Consistent marginals for the spin-(½, ½, 1, ½, ½) Heisenberg kagome strip

Each cell n ∈ ℤ has spins aₙ, bₙ, cₙ, dₙ and fₙ of lengths ½, ½, 1, ½ and ½ (ħ = 1), and

H = Σₙ [aₙ·cₙ + bₙ·cₙ + cₙ·dₙ + cₙ·fₙ − 0.5 (aₙ·dₙ + bₙ·fₙ) + dₙ·aₙ₊₁ + fₙ·bₙ₊₁].

Bound the ground-state energy per cell, e, by requiring a cluster's density matrix to look translation invariant.

Gaps and percentages come from the printed, rounded numbers, unless stated otherwise.

On the consecutive sites a₁, b₁, c₁, d₁, f₁, a₂, b₂ (written a₁…b₂), sharing each term equally among its copies gives

K = a₁·c₁ + b₁·c₁ + c₁·d₁ + c₁·f₁ − (1/2) (a₁·d₁ + b₁·f₁) + d₁·a₂ + f₁·b₂,

whose translates add up to H. The lowest sectors of K begin at −4.2629 for total spin 0 (9 multiplets), −3.800 for 1 (19) and −2.963 for 2 (15). So e ≥ −4.2629 (bounds are verified and rounded outwards). Averaged over translations, the true state has the same reduced density matrix (marginal) on a₁b₁ and a₂b₂, and minimizing ⟨K⟩ under that condition raises the bound to −4.1646. To see what matters, each row below requires one more operator to have the same mean on all its copies in the cluster. Each was picked for its gain and simplicity, from up to 13 tried at that step.

operator | copies' means in the previous optimal density matrix | e ≥ | part of the full gain so far
aₙ·bₙ | 0.25, 0.15 | −4.1646 | 100%

The multipliers of these conditions add terms that cancel between translates. Rounded, they give the certificate

K′ = a₁·c₁ + b₁·c₁ + c₁·d₁ + c₁·f₁ − 0.5 a₁·d₁ − 0.5 b₁·f₁ + d₁·a₂ + f₁·b₂ + 1.7 a₁·b₁ − 1.7 a₂·b₂.

The lowest sectors of K′ begin at −4.16591 for total spin 0, −4.125 for 1 and −2.961 for 2. So e ≥ −4.1660. The last row's −4.1646 uses the multipliers before rounding, in a separate certificate.

On a₁…c₂, equal shares give −3.9776, and equal marginals on a₁b₁c₁ and a₂b₂c₂ give −3.9471.

operator | copies' means in the previous optimal density matrix | e ≥ | part of the full gain so far | lost if only this row is dropped (from unrounded values)
aₙ·bₙ | 0.250, 0.219 | −3.9614 | 53% | 81%
{aₙ·cₙ, cₙ·bₙ} (anticommutator) | 0.74, 1.08 | −3.9496 | 92% | under 0.1%
aₙ·cₙ | −0.717, −0.736 | −3.9494 | 92% | 8%
bₙ·cₙ | −0.703, −0.740 | −3.9471 | 100% | 8%

Rounded, the multipliers of these conditions give

K″ = 0.62 a₁·c₁ + 0.38 a₂·c₂ + 0.62 b₁·c₁ + 0.38 b₂·c₂ + c₁·d₁ + c₁·f₁ − 0.5 a₁·d₁ − 0.5 b₁·f₁ + d₁·a₂ + f₁·b₂ + 0.86 a₁·b₁ − 0.86 a₂·b₂ − 0.01 {a₁·c₁, c₁·b₁} + 0.01 {a₂·c₂, c₂·b₂}.

The lowest sectors of K″ begin at −3.937 for total spin 0, −3.9474 for 1 and −3.271 for 2. So e ≥ −3.9474. The last row's −3.9471 uses the multipliers before rounding, in a separate certificate.

Matrix-product states of bond dimension χ give e ≤ −3.492 (χ = 2), −3.757 (χ = 4), −3.819 (χ = 8), −3.832 (χ = 16) and −3.834 (χ = 32). The best product state found has −2.750, so the correlation energy is about 1.084. The table's three lower bounds impose no condition, equal means for the terms of H, and equal marginals. The gap from the third to −3.834 is given relative to the correlation energy.

best cluster tried of each length | states | no condition | terms of H | marginals | gap | time
a₁…b₂ | 192 | −4.2629 | −4.2629 | −4.1646 | 30% | 0.1 s
a₁…c₂ | 576 | −3.9776 | −3.972 | −3.9471 | 10% | 0.2 s
d₁…b₃ | 768 | −3.947 | −3.947 | −3.947 | 10% | 0.3 s
a₁…f₂ | 2304 | −4.120 | −3.971 | −3.947 | 10% | 1 s
a₁…a₃ | 4608 | −4.033 | −3.932 | −3.910 | 7.0% | 5 s

Hence −3.910 ≤ e ≤ −3.834. The lower bound comes from the marginals on a₁…a₃, by a separate certificate that is not printed. On a₁…a₃, operators outside H close 22% of the gap left at −3.932.

uncertified mean (a selection) | optimum on 7 spins | on 11 | trial state
aₙ·cₙ | −0.809 | −0.735 | −0.717
bₙ·cₙ | −0.809 | −0.717 | −0.717
cₙ·dₙ | −0.634 | −0.715 | −0.717
cₙ·fₙ | −0.634 | −0.720 | −0.717
aₙ·dₙ | 0.229 | 0.225 | 0.219
bₙ·fₙ | 0.229 | 0.231 | 0.219
dₙ·aₙ₊₁ | −0.524 | −0.396 | −0.373
fₙ·bₙ₊₁ | −0.524 | −0.397 | −0.373

The optimum has entropy 0.26 bits on a₁…b₂ but 1.74 on a₁b₁, a drop that no translation-invariant state can have. On a₁…a₃ the drop is 1.2 bits.

With coefficient g on O = aₙ·cₙ + bₙ·cₙ + cₙ·dₙ + cₙ·fₙ + dₙ·aₙ₊₁ + fₙ·bₙ₊₁, equal marginals within a₁…a₃ and freshly optimized trial states with χ ≤ 16 give:

g | e ≥ | e ≤ | product state | gap | ⟨O⟩ at the optimum | in the trial state
0.25 | −1.155 | −1.129 | −0.875 | 10% | −3.651 | −3.572
0.5 | −2.071 | −2.027 | −1.500 | 8.3% | −3.671 | −3.602
1 | −3.910 | −3.832 | −2.750 | 7.2% | −3.681 | −3.616
1.5 | −5.751 | −5.641 | −4.000 | 6.7% | −3.684 | −3.619
2 | −7.593 | −7.451 | −5.250 | 6.5% | −3.685 | −3.620